Which orbitals need the T2′ condition: BeCl at 1.78 Å (doublet), in 6-31G

BeCl, with its nuclei 1.78 Å apart along z. We keep 9 electrons in 16 localized ROHF/6-31G orbitals of the doublet, and freeze 12 core electrons. Filled in Hartree–Fock: 1 = σ(Be–Cl), 2 = sp(Cl), 3 = px(Cl), 4 = py(Cl). Half filled: 5 = sp(Be). Empty: 6 = px(Be), 7 = py(Be), 8 = σ*(Be–Cl). Outer (empty, and beyond the valence shells): 9–12 = s, px, py, pz on Be; 13–16 = s, px, py, pz on Cl.

H is the Hamiltonian in these orbitals, defined by its integrals rounded to doubles, and E₀ is its lowest doublet energy, in this finite basis and not the continuum. Energies are in millihartree, measured from the Hartree–Fock energy, rounded to −474.12647 hartree. Hartree–Fock means the solution that our iterations reach, which need not be the lowest. Bounds are proved, rounding errors included, and other numbers are only computed. The bounds are rounded outwards, and the windows between them come from the printed numbers, as do percentages. A solve can stop short of its optimum, usually by under 0.1 millihartree, so two solves of the same program can differ slightly.

A lower bound L comes from a semidefinite program that writes H − L as a sum of squares, plus terms that vanish at this electron number and spin. The P, Q and G conditions supply the squares O†O in which O is a sum of terms a_p a_q (P), of terms a†_p a†_q (Q), or of terms a†_p a_q and a constant (G). The T2′ condition supplies (C + u)†(C + u) + (C + v)(C + v)†, whose three-body parts cancel. Here C is a sum of cubic terms a†_p a_q a_r, and u and v are sums of single annihilators. We take the state with S_z = S, and use the terms of T2′ that change S_z by ½. The dual program minimizes the energy over one- and two-electron density matrices that give the vanishing terms a zero mean and no allowed square a negative one. No real state need have these relaxed density matrices. A square's mean is a quadratic form in its coefficients, so each condition says that this form's matrix has no negative eigenvalue. To write it, we normal-order the terms with respect to Hartree–Fock, and count distinct products of spin-orbital operators as orthonormal.

An upper bound comes from a trial state, for which we try two or more choices of orbitals and starting point, suggested by a rough solve with T2′, and keep the most promising. Apart from the bound, we compute the state's second-order perturbation correction, from a random sample of its terms if there are too many to sum.

A selected-CI trial state of about 200,000 determinants in natural orbitals gives E₀ ≤ −62.95, and second-order perturbation theory would lower its energy by less than 0.01. P, Q and G give E₀ ≥ −75.17, so the window between the bounds is 12.22 wide.

The whole T2′ matrix has rows for 16³ = 4096 index triples pqr. It gives E₀ ≥ −63.25, a window of 0.30. To see which orbitals it needs, we now allow only the triples with all three indices in a set A, and let u and v range over all orbitals. Each round tries adding each group of orbitals to A, and also loosening the rule so that a triple needs one index fewer in A, and keeps the change that gains most per new triple. Where two tries are the same up to symmetry, we may solve just one. We stop once we have 94% of the whole matrix's gain or 70% of its triples, or when only one group is left. A group's change in occupation is the sum of |occupation − Hartree–Fock occupation| over its orbitals.
group | orbitals | change in occupation in the trial state | in the relaxed density matrices of P, Q and G
σ(Be–Cl) | 1, 8 | 0.032 | 0.038
sp(Cl) | 2 | 0.015 | 0.018
px(Cl) | 3 | 0.023 | 0.030
py(Cl) | 4 | 0.023 | 0.030
sp(Be) | 5 | 0.005 | 0.011
px(Be) | 6 | 0.017 | 0.023
py(Be) | 7 | 0.017 | 0.023
outer s(Be) | 9 | 0.003 | 0.004
outer p(Be) | 10–12 | 0.004 | 0.006
outer s(Cl) | 13 | 0.005 | 0.007
outer p(Cl) | 14–16 | 0.023 | 0.029

Before trying a change, we find the lowest and the fifth-lowest eigenvalue of the enlarged T2′ matrix at the present relaxed density matrices, in thousandths. A negative eigenvalue is a violation, and any above −0.05 is shown as 0. We also find the excess pair energy: how much lower the relaxed density matrices put the mean of H's double excitations ij → ab, from occupied to empty orbitals, than the trial state does. It counts the excitations whose four indices would contain an allowed triple for the first time. We leave it out where it is negligible for every change, and altogether if the relaxed one-electron density matrix, with either none or all of the triples, is far from the trial state's.

We start with σ(Be–Cl) and px(Cl), where the trial state changes the occupations most. That allows 3³ = 27 triples and gives E₀ ≥ −75.17, a window of 12.22.

Round 1, with A = {1, 3, 8}.
change | new triples | lowest eigenvalue | fifth | excess pair energy
sp(Cl) | 37 | −0.2 | 0 | 0.2
py(Cl) | 37 | 0 | 0 | 0.9
sp(Be) | 37 | 0 | 0 | 0.2
px(Be) | 37 | 0 | 0 | 0.6
py(Be) | 37 | 0 | 0 | 0.6
outer s(Be) | 37 | 0 | 0 | 0.3
outer p(Be) | 189 | 0 | 0 | 0.4
outer s(Cl) | 37 | 0 | 0 | 0.2
outer p(Cl) | 189 | 0 | 0 | 2.4
looser rule | 351 | −1.3 | −1.0 | 2.7
Gains (here and below, from the unrounded bounds), largest first: looser rule 0.22, sp(Cl) 0.00, py(Cl) 0.00, sp(Be) 0.00, px(Be) 0.00, py(Be) 0.00, outer s(Be) 0.00, outer p(Be) 0.00, outer s(Cl) 0.00, outer p(Cl) 0.00.
We loosen the rule to at least two indices in A, which allows 3³ + 3·3²·13 = 378 triples and gives E₀ ≥ −74.95, a window of 12.00.

Round 2, with A = {1, 3, 8}.
change | new triples | lowest eigenvalue | fifth | excess pair energy
sp(Cl) | 262 | −2.0 | −1.8 | 3.6
py(Cl) | 262 | −2.0 | −1.5 | 2.1
sp(Be) | 262 | −2.6 | −1.5 | 0.8
px(Be) | 262 | −1.9 | −1.3 | 1.3
py(Be) | 262 | −1.4 | −0.9 | 1.6
outer s(Be) | 262 | −0.6 | −0.4 | 0.3
outer p(Be) | 918 | −0.8 | −0.5 | 0.6
outer s(Cl) | 262 | −1.2 | −0.8 | 0.9
outer p(Cl) | 918 | −3.3 | −2.0 | 2.3
looser rule | 1521 | −6.5 | −4.2 | 3.7
Gains, largest first: looser rule 6.4, outer p(Cl) 3.1, sp(Cl) 1.4, py(Cl) 1.3, sp(Be) 0.51, outer s(Cl) 0.47, px(Be) 0.43, py(Be) 0.43, outer p(Be) 0.38, outer s(Be) 0.19.
We add sp(Cl), which allows 4³ + 3·4²·12 = 640 triples and gives E₀ ≥ −73.59, a window of 10.64.

Round 3, with A = {1–3, 8}.
change | new triples | lowest eigenvalue | fifth | excess pair energy
py(Cl) | 310 | −2.6 | −1.9 | 3.2
sp(Be) | 310 | −2.4 | −1.8 | 1.1
px(Be) | 310 | −1.7 | −1.2 | 0.7
py(Be) | 310 | −1.7 | −1.3 | 1.7
outer s(Be) | 310 | −0.5 | −0.4 | 0.3
outer p(Be) | 1026 | −0.7 | −0.5 | 0.4
outer s(Cl) | 310 | −1.2 | −1.0 | 0.9
outer p(Cl) | 1026 | −2.7 | −1.8 | 1.4
looser rule | 1728 | −6.4 | −4.7 | 3.2
Gains, largest first: looser rule 7.8, py(Cl) 4.4, outer p(Cl) 4.2, py(Be) 1.5, sp(Be) 1.2, outer s(Cl) 1.2, outer p(Be) 0.81, px(Be) 0.72, outer s(Be) 0.42.
We add py(Cl), which allows 5³ + 3·5²·11 = 950 triples and gives E₀ ≥ −69.14, a window of 6.19.

Round 4, with A = {1–4, 8}.
change | new triples | lowest eigenvalue | fifth | excess pair energy
sp(Be) | 346 | −3.9 | −3.2 | 1.0
px(Be) | 346 | −1.7 | −1.3 | 0.2
py(Be) | 346 | −1.7 | −1.3 | 0.2
outer s(Be) | 346 | −0.6 | −0.4 | 0.2
outer p(Be) | 1098 | −0.9 | −0.5 | 0.3
outer s(Cl) | 346 | −0.9 | −0.6 | 0.1
outer p(Cl) | 1098 | −2.0 | −1.7 | 0.3
looser rule | 1815 | −5.9 | −5.1 | 1.0
Gains, largest first: looser rule 5.5, outer p(Cl) 2.9, sp(Be) 2.7, outer p(Be) 1.1, outer s(Cl) 1.1, px(Be) 1.0, py(Be) 1.0, outer s(Be) 0.63.
We add sp(Be), which allows 6³ + 3·6²·10 = 1296 triples and gives E₀ ≥ −66.40, a window of 3.45.

Round 5, with A = {1–5, 8}.
change | new triples | lowest eigenvalue | fifth
px(Be) | 370 | −0.9 | −0.5
py(Be) | 370 | −0.9 | −0.5
outer s(Be) | 370 | −0.4 | −0.3
outer p(Be) | 1134 | −0.6 | −0.3
outer s(Cl) | 370 | −0.9 | −0.5
outer p(Cl) | 1134 | −1.7 | −1.3
looser rule | 1800 | −2.8 | −1.7
Gains, largest first: looser rule 3.0, outer p(Cl) 2.1, outer s(Cl) 0.95, outer p(Be) 0.74, px(Be) 0.63, py(Be) 0.63, outer s(Be) 0.41.
We add outer s(Cl), which allows 7³ + 3·7²·9 = 1666 triples and gives E₀ ≥ −65.45, a window of 2.50.

Round 6, with A = {1–5, 8, 13}.
change | new triples | lowest eigenvalue | fifth
px(Be) | 382 | −0.8 | −0.4
py(Be) | 382 | −0.8 | −0.4
outer s(Be) | 382 | −0.3 | −0.2
outer p(Be) | 1134 | −0.5 | −0.3
outer p(Cl) | 1134 | −1.2 | −0.9
looser rule | 1701 | −2.1 | −1.3
Gains, largest first: looser rule 2.1, outer p(Cl) 1.5, outer p(Be) 0.62, px(Be) 0.60, py(Be) 0.60, outer s(Be) 0.33.
We add px(Be), which allows 8³ + 3·8²·8 = 2048 triples and gives E₀ ≥ −64.85, a window of 1.90.

Round 7, with A = {1–6, 8, 13}.
change | new triples | lowest eigenvalue | fifth
py(Be) | 382 | −0.8 | −0.5
outer s(Be) | 382 | −0.3 | −0.2
outer p(Be) | 1098 | −0.4 | −0.2
outer p(Cl) | 1098 | −1.0 | −0.7
looser rule | 1536 | −1.5 | −0.8
Gains, largest first: looser rule 1.5, outer p(Cl) 1.2, py(Be) 0.69, outer p(Be) 0.54, outer s(Be) 0.31.
We add py(Be), which allows 9³ + 3·9²·7 = 2430 triples and gives E₀ ≥ −64.15, a window of 1.20.

Round 8, with A = {1–8, 13}.
change | new triples | lowest eigenvalue | fifth
outer s(Be) | 370 | −0.3 | −0.1
outer p(Be) | 1026 | −0.4 | −0.2
outer p(Cl) | 1026 | −0.6 | −0.4
looser rule | 1323 | −0.9 | −0.4
Gains, largest first: looser rule 0.89, outer p(Cl) 0.74, outer p(Be) 0.46, outer s(Be) 0.31.
We add outer s(Be), which allows 10³ + 3·10²·6 = 2800 triples and gives E₀ ≥ −63.85, a window of 0.90.

So 68% of the triples gain 11.32 of the possible 11.92, or 95%.